Two charged anyons with statistics parameter 1/5 in a trap, between two solvable couplings

Two anyons in a plane gain the phase exp(iπα), α = 1/5, on exchange, and their wavefunction vanishes at contact. They have H = ½(p₁² + p₂² + r₁² + r₂²) + V in oscillator units, with V = 5/r at distance r. E is the lowest level with relative angular momentum α and an unexcited centre of mass.

Bounds are rounded outwards (lower ones down, upper ones up), and λ's fraction of the way between the solvable couplings is rounded down. Relative errors come from the printed numbers.

Write the state as f(r) times the free r^(1/5) exp(−r²/4). On f, H = 11/5 + K + V, and means ⟨…⟩ have the weight r^(7/5) exp(−r²/2). Here Krᵏ = k rᵏ − k(k + 2/5) rᵏ⁻². With V = λ/r and ε = E − 11/5, f = Σcₖrᵏ needs k(k + 2/5)cₖ = λcₖ₋₁ + (k − 2 − ε)cₖ₋₂, with c₀ = 1.

To end at degree 3 the series needs ε = 3, and then c₁ = (5/7)λ, c₂ = −5/8 + (25/168)λ², c₃ = −(575/2856)λ + (125/8568)λ³ and c₄ = 25/704 − (625/31416)λ² + (625/753984)λ⁴. The largest zero of c₄, λ² = 12 + √(2529/25), λ ≈ 4.696577, gives the nodeless ground state f ≈ 1 + 3.355r + 2.657r² + 0.5658r³.

To end at degree 4 the series needs ε = 4, and then c₁ = (5/7)λ, c₂ = −5/6 + (25/168)λ², c₃ = −(625/2142)λ + (125/8568)λ³, c₄ = 25/264 − (12625/376992)λ² + (625/753984)λ⁴ and c₅ = (36425/2544696)λ − (18125/10178784)λ³ + (625/20357568)λ⁵. The largest zero of c₅, λ² = 29 + √(9369/25), λ ≈ 6.954043, gives likewise f ≈ 1 + 4.967r + 6.363r² + 2.877r³ + 0.4137r⁴.

ε(λ) is concave, being a minimum of linear functions, and λ = 5 lies at least 0.13440 of the way from 4.696577 to 6.954043, so ε ≥ 3 + 0.13440 ≥ 3.1344. The two exact states, used as trial states, give the tangents 3 + 0.303423 × 0.474796 ≤ 3.1441 and 4 − 1.954043 × 0.416259 ≤ 3.1867, whose slopes are their means of 1/r. The chord can be rescaled. Give the first problem 0.87 of the relative kinetic energy and 0.849 of the trap, and the second the rest. They use 4.696577(0.87³ × 0.849)^¼ + 6.954043(0.13³ × 0.151)^¼ ≈ 4.9996 of λ, so ε ≥ (21/5)√(0.87 × 0.849) + (26/5)√(0.13 × 0.151) − 6/5 ≥ 3.1381.

At λ = 5 itself, take ε = 3.126, the best from a scan, and stop at degree 4, working with exact coefficients and rounding only for display:
f ≈ 1 + (25/7)r + 3.0690r² + 0.76001r³ + 0.019566r⁴
(K + V − 3.126)f ≈ 0.002069r³ + 0.01710r⁴.
Both are positive, so Barta gives ε ≥ 3.126.
With 3.194 and degree 3:
f ≈ 1 + (25/7)r + 3.0548r² + 0.72925r³
(K + V − 3.194)f ≈ −0.001186r² − 0.1415r³.
Their signs differ everywhere, so the mean energy is lower and ε ≤ 3.194.

⟨Krᵏ⟩ = 0 and ⟨r⟩ = μ = √2 Γ(17/10)/Γ(6/5) ≈ 1.399535 give ⟨r²⟩ = 12/5, ⟨r³⟩ = (17/5)μ, ⟨r⁴⟩ = 264/25, ⟨r⁵⟩ = (459/25)μ, ⟨r⁶⟩ = 8448/125, ⟨r⁷⟩ = (16983/125)μ and ⟨r⁸⟩ = 354816/625. So Barta's unrounded f has ⟨f²⟩ ≈ 501.57, mean 3.126 + 0.0165938 and variance 8.30×10⁻⁵. The series ends at degree 4 with one change of sign at λ ≈ 3.105, where the second level is therefore at least 4, and it rises with λ, so Temple subtracts 8.30×10⁻⁵/(4 − 3.1425938).

Against the estimate ε ≈ 3.14254745 from 14 powers:
method | ε | relative error
chord | ≥ 3.1344 | 0.26%
rescaled chord | ≥ 3.1381 | 0.14%
series of degree 4 | ≥ 3.126 | 0.53%
Temple | ≥ 3.142496 | 0.0016%
better tangent | ≤ 3.1441 | 0.049%
series of degree 3 | ≤ 3.194 | 1.6%
mean of Barta's f | ≤ 3.142594 | 0.0015%
Hence 5.342496 ≤ E ≤ 5.342594.